Zero-point energy of ³¹P₂⁻ from local energies

The ²Π state of ³¹P₂⁻, not rotating and with electron spin ignored, is modelled in cm⁻¹ on the whole line by

H = −2.787 d²/dx² + V, V = 39650y² + 800y³ + 1400y⁴, y = 1 − e⁻ˣ < 1.

Here x = 1.6(r − 1.99) for a bond length r in Å, and the reduced mass 15.487 u gives the kinetic coefficient K = 2.787. V was fitted to CCSD(T)/def2-TZVPPD energies from 1.77 to 2.28 Å (rms error 1 cm⁻¹ about its unrounded minimum) and made to keep a single well outside that range; the rounded numbers define H.

Enclose the lowest eigenvalue E₀, and test the spectroscopic formulas for ³¹P₂⁻ against it. All claims are about this model, not about experiment.

Bounds, including any figure marked "at least", are rounded outwards (lower ones down, upper ones up). Slacks and percentages come from the printed numbers.

Expanding, V = 39650(x² − 0.9798x³ + 0.5884x⁴ + …). Perturbation theory then gives levels Y₀₀ + ωₑ(v + ½) − ωₑxₑ(v + ½)², with ωₑ = 2√(2.787·39650) = 664.844493, ωₑxₑ = 2.557170 and Dunham's constant Y₀₀ = 0.029625.

A Morse curve D(y − η)² has levels (2v + 1)√(KD)(1 − η) − K(v + ½)². With D = 39550 and η = −5.3×10⁻⁵, V minus that curve is about −0.0001111 − 4.192y + 100y² + 800y³ + 1400y⁴, which is at least −0.039 (lowest at y = 0.017). So

E₀ ≥ √(2.787·39550)·1.000053 − 2.787/4 − 0.039 ≥ 331.28.

For A = d/dx + W(y), H = K A†A + U with U = V − KW² + K(1 − y)dW/dy, so E₀ ≥ min U. A linear W repeats the Morse comparison. A term wy² in W would cancel the 800y³ at w ≈ 1.20, and keeps U bounded below for |w| < √(1400/2.787) = 22.4. Take

W = −0.48992 + 119.29y + 1.2y²,
U ≈ 331.7923 − 0.01362y − 12.71y² + 2.093y³ + 1396y⁴.

U has minima 331.7636 at y = −0.068 and 331.7631 at y = 0.067, so E₀ ≥ 331.763. That removes 91% of the Morse bound's slack. It is still 0.049 under the best upper bound below, 331.8123609. In an uncertified grid solution the discarded K⟨A†A⟩ accounts for 1.9×10⁻⁵ cm⁻¹, and the rest is the mean of U above the bound.

From above, take φ = exp(−118.81x − 119.3e⁻ˣ). Integrating by parts, 238.6⟨yⁿ⁺¹⟩ = (0.98 − n)⟨yⁿ⟩ + n⟨yⁿ⁻¹⟩, so ⟨y⟩ = 0.004107, ⟨y²⟩ = 0.00419077055, ⟨y³⟩ = 1.6513×10⁻⁵ and ⟨y⁴⟩ = 5.2552×10⁻⁵. The kinetic energy is 2.787·118.81/2, and

E₀ ≤ ⟨H⟩ ≈ 165.561735 + 166.164052 + 0.013210 + 0.073573, at most 331.81258.

The local energy Hφ/φ ≈ 331.82 − 6.65y − 15.95y² + 800y³ + 1400y⁴ has variance σ² = 0.31091. Also V ≥ 39500y², which puts E₁ above 989.1. Temple's inequality, E₀ ≥ ⟨H⟩ − σ²/(E₁ − ⟨H⟩), then lowers ⟨H⟩ by 0.31091/(989.1 − 331.81258) ≈ 0.000473, to E₀ ≥ 331.81209.

Now multiply φ by a polynomial F(y). Any positive ψ gives Barta's bound E₀ ≥ min Hψ/ψ, which is the factorization with W = −ψ′/ψ; a linear program chooses F for it. Temple's bound uses the F of lowest energy (Ritz's). Each slack is the distance below 331.8123609, relative to the anharmonic shift |E₀ − ωₑ/2| = 0.610.

degree ≤ | Barta | slack | Temple | slack | Ritz (upper) | time
0 | 315.97 | 2600% | 331.81209 | 0.044% | 331.81258 | 200 ms
2 | 331.39 | 69% | 331.81208 | 0.046% | 331.81251 | 400 ms
4 | 331.735 | 13% | 331.8123600 | 0.00015% | 331.8123612 | 500 ms
6 | 331.8100 | 0.39% | 331.8123608 | 1.6×10⁻⁵% | 331.8123609 | 800 ms
8 | 331.812312 | 0.0080% | 331.8123608 | 1.6×10⁻⁵% | 331.8123609 | 1.3 s

Barta's certificate for degree ≤ 6 is F = 1 + 7.2×10⁻⁵ y + 0.00175y² − 0.3946y³ − 0.826y⁴ − 0.565y⁵ + 0.8y⁶. Its local energy dips to 331.81016 at y = −0.127, 331.81010 at y = −0.011 and 331.81008 at y = 0.098, while φ has an rms width of 0.065 in y. Sturm's theorem shows that neither F nor (H − 331.81)(Fφ)/φ has a root with y ≤ 1.

Barta's bound passes Temple's for φ alone at degree 8. For ³¹P₂⁻ the best enclosure is 331.8123608 ≤ E₀ ≤ 331.8123609 cm⁻¹. Hence ωₑ/2 = 332.422 is too high by at least 0.60, ωₑ/2 − ωₑxₑ/4 = 331.7830 is too low by at least 0.029 and ωₑ/2 − ωₑxₑ/4 + Y₀₀ = 331.812579 is too high by at least 0.00021.

Gaps and ratios use the printed bounds unless stated. Intermediate decimals and uncertified values are each rounded from full precision. The final lower bound is the table's at degree 6, and the worked certificates are lower rungs.